Matching powers in a factorization for a four-term power-law potential in three dimensions

(a) A particle in three dimensions has H = −∇² + V with V = r⁴/4 + 3r²/2 − 2r − 3/r (ħ²/2m = 1). E₀ is its lowest energy. Choose the factorization so as to cancel as much of V as possible. Does it give E₀ exactly?
(b) As in (a), with V = 9r⁴ + 9r² − 12r − 3/r.

Bounds are rounded outwards (lower ones down, upper ones up). Percentages come from the rounded numbers as printed.

(a) The ground state has no node, so work among radial states. Here ∇²ψ = ψ″ + 2ψ′/r, with weight r².

For real W(r), integrating ‖ψ′ + Wψ‖² by parts gives H = A†A + U, with A = d/dr + W and U = V + div W − W², where div W = W′ + 2W/r (it is enough to treat ψ that vanish near r = 0). As A†A ≥ 0, E₀ ≥ inf U, and a number lies under U if the difference can be written with no negative term. Take W = ar² + br + k, and cancel the coefficients in U of
  r⁴: 1/4 − a² = 0, take a = 1/2
  r³: −2ab = −b = 0, so b = 0
  r²: −2ak − b² + 3/2 = 3/2 − k = 0, so k = 3/2

With W = r²/2 + 3/2,
  div W = 2r + 3/r and W² = r⁴/4 + 3r²/2 + 9/4
  U = −9/4
is constant. A annihilates χ = exp(−∫W), and χ = e^(−r³/6 − 3r/2) has finite energy. So E₀ = −9/4 exactly.

For comparison: take ψ = (1 + 3r)φ with φ = e^(−3r), so that ψ′/φ = −9r. Averaging over the normalized φ², ⟨rⁿ⁺¹⟩/⟨rⁿ⟩ = (n + 3)/6, so ⟨1/r⟩ = 3, ⟨r⟩ = 1/2, ⟨r²⟩ = 1/3, ⟨r³⟩ = 5/18, ⟨r⁴⟩ = 5/18, ⟨r⁵⟩ = 35/108 and ⟨r⁶⟩ = 35/81. Then
  norm = ⟨9r² + 6r + 1⟩ = 3 + 3 + 1 = 7
  kinetic = ⟨81r²⟩ = 27
  potential = ⟨9r⁶/4 + 3r⁵/2 + 55r⁴/4 − 9r³ − 21r²/2 − 29r − 18 − 3/r⟩ = 35/36 + 35/72 + 275/72 − 5/2 − 7/2 − 29/2 − 18 − 9 = −380/9
and E₀ ≤ (27 − 380/9)/7 = −137/63 < −2.1746. That is too high by 2.1% of the kinetic energy (3.52).

(b) Take W = ar² + br + k, and cancel the coefficients in U of
  r⁴: 9 − a² = 0, take a = 3
  r³: −2ab = −6b = 0, so b = 0
  r²: −2ak − b² + 9 = 9 − 6k = 0, so k = 3/2

With W = 3r² + 3/2,
  div W = 12r + 3/r and W² = 9r⁴ + 9r² + 9/4
  U = −9/4
is constant. A annihilates χ = exp(−∫W), and χ = e^(−r³ − 3r/2) has finite energy. So E₀ = −9/4 exactly.

For comparison: the state ψ = e^(−a²r²/2) has ⟨rⁿ⁺²⟩/⟨rⁿ⟩ = (n + 3)/(2a²) and ⟨r⟩ = 2/(√π·a), and kinetic energy 3a²/2. So ⟨H⟩ = 3a²/2 + 135/(4a⁴) + 27/(2a²) − 24/(√π·a) − 6a/√π, which has a minimum near a = 2.12, and a = 11/5 gives E₀ ≤ 363/50 + 84375/58564 + 675/242 − 120/(11√π) − 66/(5√π) < −2.11. That is too high by 2.0% of the kinetic energy (6.91).